Symmetry sectors of the t–J model on a square pyramid

The bonds ⟨ij⟩ are 1–2, 1–4, 1–5, 2–3, 2–5, 3–4, 3–5, 4–5. N electrons, at most one to a site, hop with amplitude −t and interact by Σ J(Sᵢ·Sⱼ − nᵢnⱼ/4). Enclose the lowest eigenvalue E₀, and find its symmetry, for
  (a) N = 2; t = −2 on 1–2, 1–4, 2–3, 3–4 and 2 elsewhere; J = 2 on 1–2, 1–4, 2–3, 3–4 and 1 elsewhere
  (b) N = 2; t = 2 on 1–2, 1–4, 2–3, 3–4 and −2 elsewhere; J = 4 on 1–2, 1–4, 2–3, 3–4 and 1 elsewhere

Bounds are rounded outwards (lower ones down, upper ones up), and the distance from E₀ to the levels of any other sector is rounded down.

(a) Label an empty site 0, and order the creation operators by site, ↑ before ↓. A symmetry relabels them, and reordering gives a sign. Take Sᶻ = 0, which every multiplet has. Split the 20 states by their signs under the site swap (1 2)(3 4), the site swap (1 3)(2 4) and ↑ ↔ ↓. In a sector, the amplitudes of a few configurations fix the rest, and each row below gives Hψ at one of them.

Sector (+ + +), on ↑000↓: one level, 4.

Sector (+ + −), on ↑↓000, ↑0↓00, ↑00↓0, ↑000↓: [[−2, 4, 0, −4], [4, 0, 4, −4], [0, 4, −2, −4], [−2, −2, −2, 3]]. Its characteristic polynomial is x⁴ + x³ − 64x² − 172x − 96 = (x + 2)(x³ − x² − 62x − 48). At x = −6.94 − u, x³ − x² − 62x − 48 is −(u³ + 21.82u² + 96.3708u + 0.138…), which has no zero for u ≥ 0, and at x = −6.93 it has the other sign, about 0.82. The factor x + 2 vanishes at −2. So the lowest root lies between −6.94 and −6.93.

Sector (+ − +), on ↑0↓00, ↑00↓0, ↑000↓: [[0, 4, −4], [4, 0, −4], [−2, −2, 0]]. Its polynomial is x³ − 32x − 64 = (x + 4)(x² − 4x − 16). The factor x² − 4x − 16 first vanishes at 2 − 2√5 ≈ −2.47. The lowest root is −4.

Sector (+ − −), on ↑↓000, ↑000↓: [[−2, −4], [−2, −1]]. Each diagonal entry, less the sizes of the rest of its row, gives the start of a Gershgorin disc: −6, −3. So no level is below −6.

Sector (− + +), on ↑↓000, ↑00↓0, ↑000↓: [[0, 0, −4], [0, 0, −4], [−2, −2, −4]]. Its polynomial is x³ + 4x² − 16x = x(x² + 4x − 16). The lowest root is −2 − 2√5 ≈ −6.4721.

Sector (− + −), on ↑0↓00, ↑000↓: [[0, −4], [−2, −5]]. Its polynomial is x² + 5x − 8. The lowest root is −5/2 − √57/2 ≈ −6.2749.

Sector (− − +), on ↑↓000, ↑0↓00, ↑000↓: [[0, 4, −4], [4, 0, −4], [−2, −2, 0]]. Its polynomial is that of (+ − +).

Sector (− − −), on ↑00↓0, ↑000↓: [[−2, −4], [−2, −1]]. Gershgorin's discs start at −6, −3. So no level is below −6.

So −6.94 ≤ E₀ ≤ −6.93, in sector (+ + −). Every level of the other sectors is at least 0.45 higher. Under ↑ ↔ ↓, total spin S has the sign (−1)^(N/2 − S), and only S = 0 and 1 occur. The spin is 0.

(b) Split the 20 states by their signs under the site swap (1 2)(3 4), the site swap (1 3)(2 4) and ↑ ↔ ↓.

Sector (+ + +), on ↑000↓: one level, −4.

Sector (+ + −), on ↑↓000, ↑0↓00, ↑00↓0, ↑000↓: [[−4, −4, 0, 4], [−4, 0, −4, 4], [0, −4, −4, 4], [2, 2, 2, −5]]. Its polynomial is x⁴ + 13x³ − 208x − 256 = (x − 4)(x + 4)(x² + 13x + 16). The lowest root is −13/2 − √105/2 ≈ −11.6235.

Sector (+ − +), on ↑0↓00, ↑00↓0, ↑000↓: [[0, −4, 4], [−4, 0, 4], [2, 2, 0]]. Gershgorin's discs start at −8, −8, −4. So no level is below −8.

Sector (+ − −), on ↑↓000, ↑000↓: [[−4, 4], [2, −1]]. Gershgorin's discs start at −8, −3. So no level is below −8.

Sector (− + +), on ↑↓000, ↑00↓0, ↑000↓: [[0, 0, 4], [0, 0, 4], [2, 2, 4]]. Gershgorin's discs start at −4, −4, 0. So no level is below −4.

Sector (− + −), on ↑0↓00, ↑000↓: [[0, 4], [2, 3]]. Gershgorin's discs start at −4, 1. So no level is below −4.

Sector (− − +), on ↑↓000, ↑0↓00, ↑000↓: [[0, −4, 4], [−4, 0, 4], [2, 2, 0]]. Gershgorin's discs start at −8, −8, −4. So no level is below −8.

Sector (− − −), on ↑00↓0, ↑000↓: [[−4, 4], [2, −1]]. Gershgorin's discs start at −8, −3. So no level is below −8.

So E₀ = −13/2 − √105/2 ≈ −11.6235, in sector (+ + −). Every level of the other sectors is at least 3.62 higher. The spin is 0.